Lehmann's bounds on two ¹A′ levels of LiHeH⁴⁺ (triangle with sides R and 3R/2 at 120°, R = 1.25 bohr)

Two electrons move in the continuum around fixed nuclei: He is a distance R from H and Li is 3R/2 from it, at an angle of 120°, where R = 1.25. In atomic units Ĥ = h₁ + h₂ + 1/r₁₂, with h = −∇²/2 − 2/r_He − 1/r_H − 3/r_Li. Energies omit the nuclear repulsion, 2/1.25 + 3/1.875 + 6/2.7243 ≈ 5.402. The point group is Cs, with He at (1.53, 0, 0), H at (0.47, −0.66, 0) and Li at (−1.18, 0.22, 0). In the sector ¹A′ (totally symmetric), the levels are E₀ ≤ E₁ ≤ …, with each multiplet counted once. Enclose the lowest few together.

Energy bounds are rounded outwards (lower ones and ρ down, upper ones up), and certified gaps are rounded up. The height above E₀ and its percentage come from the printed bounds.

The states of h below −1.18 are counted by the eigenvalues above 1 of its Birman–Schwinger kernel. Expanding that in 1518 Sturmians, with a bound on the rest, shows that eigenvalue number 18 is at most 0.977, so there are only 17: 12×a′ + 5×a″. Gaussian orbitals |i⟩ approximate those, and 5×a′ + 2×a″ more allow for correlation. Bounds on their residuals prove h ≥ Σ eᵢ|i⟩⟨i| − 1.18(1 − P), where P projects on all 24. These are the main ones used below, with their radius about the centre of charge, their mean inverse distance from each kind of centre (which shows where they sit) and their e:

orbital | √⟨r²⟩ | ⟨1/r_He⟩ | ⟨1/r_H⟩ | ⟨1/r_Li⟩ | e
1a′ | 1.30 | 0.37 | 0.55 | 2.98 | −5.781
2a′ | 1.52 | 1.80 | 1.03 | 0.44 | −4.039
3a′ | 1.44 | 0.98 | 1.11 | 0.69 | −2.897
4a′ | 1.71 | 0.52 | 0.61 | 0.72 | −2.412
5a′ | 2.4 | 0.32 | 0.43 | 0.78 | −2.046
6a′ | 2.1 | 0.55 | 0.67 | 0.66 | −1.999

Without repulsion a configuration has its bare energy, the sum of its e. A state with an electron outside P is only known to lie above −5.781 − 1.18 = −6.961, a ceiling on every bound from these orbitals. Bazley's projection restores part of the repulsion: by Cauchy–Schwarz, 1/r₁₂ is at least the operator that is (Q r₁₂ Q)⁻¹ on a set Q of configurations and 0 elsewhere, so that replacement lowers every level.

Alone in Q, a configuration is lifted by 1/⟨r₁₂⟩, which is less than its true ⟨1/r₁₂⟩, while the others stay at their bare energies. The lowest few are:

sector | configuration | bare | ⟨r₁₂⟩ | bare + 1/⟨r₁₂⟩ | ⟨1/r₁₂⟩
¹A′ | (1a′)² | −5.781 − 5.781 = −11.562 | 0.7360 | −10.20 | 1.86
¹A′ | 1a′ 2a′ | −5.781 − 4.039 = −9.820 | 2.521 | −9.42 | 0.444
¹A′ | 1a′ 3a′ | −5.781 − 2.897 = −8.678 | 1.974 | −8.17 | 0.694
¹A′ | 1a′ 4a′ | −5.781 − 2.412 = −8.193 | 1.799 | −7.64 | 0.741
¹A′ | (2a′)² | −4.039 − 4.039 = −8.078 | 1.168 | −7.22 | 1.16
¹A′ | 1a′ 5a′ | −5.781 − 2.046 = −7.827 | 1.890 | −7.30 | 0.742
¹A′ | 1a′ 6a′ | −5.781 − 1.999 = −7.780 | 2.100 | −7.30 | 0.680

That projection supplies a ρ ≤ Eₙ. Take the lowest n Ritz functions ψ of K correlated Gaussians, with upper bounds λ and residuals r = (Ĥ − λ)ψ. If their matrix of (Ĥ − x)(Ĥ − ρ) has k negative eigenvalues, then at least k levels lie between x and ρ, so Eₙ₋ₖ > x. That is Lehmann's bound. Even with half its kinetic energy, h is certified to stay above −11.9. So with T the electrons' kinetic energy and any s > 0, Ĥ + c ≥ (T + s)/2 for c = 23.8 + s/2. Dividing the product by Ĥ + c gives a weighted bound, in which (ρ + c)μ takes the place of ‖r‖² when x is near λ, for a certified μ ≥ 2⟨r|(T + s)⁻¹|r⟩. For comparison, "one by one" estimates the gap from applying that to single functions from the top down, each taking as its ρ the better of the result for the level above and Bazley's bound on it.

¹A′ has 17·18/2 (a′⊗a′) + 7·8/2 (a″⊗a″) = 181 configurations. With Q made from the lowest orbitals:

orbitals | size of Q | E₀ ≥ | E₁ ≥ | E₂ ≥
1 | 1 | −10.204 | −9.820 | −8.678
2 | 3 | −10.200 | −9.418 | −8.678
3 | 6 | −10.187 | −9.405 | −8.193
4 | 10 | −10.183 | −9.402 | −8.129
6 | 16 | −10.158 | −9.401 | −8.127
9 | 31 | −10.154 | −9.398 | −8.118
13 | 61 | −10.145 | −9.398 | −8.099
17 | 93 | −10.142 | −9.397 | −8.098
20 | 126 | −10.094 | −9.394 | −8.094
24 | 181 | −10.017 | −9.390 | −8.068

Take n = 2, ρ = −8.068, s = 5 and c = 26.3. In brackets is each Ritz value's gap to its weighted lower bound, with both rounded outwards:

K | λ₀ | λ₁ | seconds
8 | −9.778 (1.594) | −9.275 (2.004) | 0.3
16 | −9.850 (0.310) | −9.343 (0.697) | 0.8
32 | −9.861 (0.060) | −9.366 (0.118) | 1.5
64 | −9.8640 (0.0075) | −9.370 (0.016) | 3.9
128 | −9.86430 (0.00072) | −9.3707 (0.0018) | 12
256 | −9.86432 (0.00011) | −9.37083 (0.00019) | 48

At K = 256, the certified gaps compare with the estimates from the matrix's diagonal alone:

level | ‖r‖²/(ρ − λ) | unweighted gap | μ(ρ + c)/(ρ − λ) | weighted gap | one by one
E₀ | 0.607/1.79632 ≈ 0.34 | 0.35 | 1.01×10⁻⁵·18.232/1.79632 ≈ 0.00010 | 0.00011 | 0.00035
E₁ | 0.451/1.30283 ≈ 0.35 | 0.35 | 1.28×10⁻⁵·18.232/1.30283 ≈ 0.00018 | 0.00019 | 0.00018

level | leading configurations (uncertified) | best enclosure | height above E₀
E₀ | (1a′)² 93% | [−9.86443, −9.86432] | —
E₁ | 1a′ 2a′ 95% | [−9.37102, −9.37083] | [0.49330, 0.49360] (±0.030%)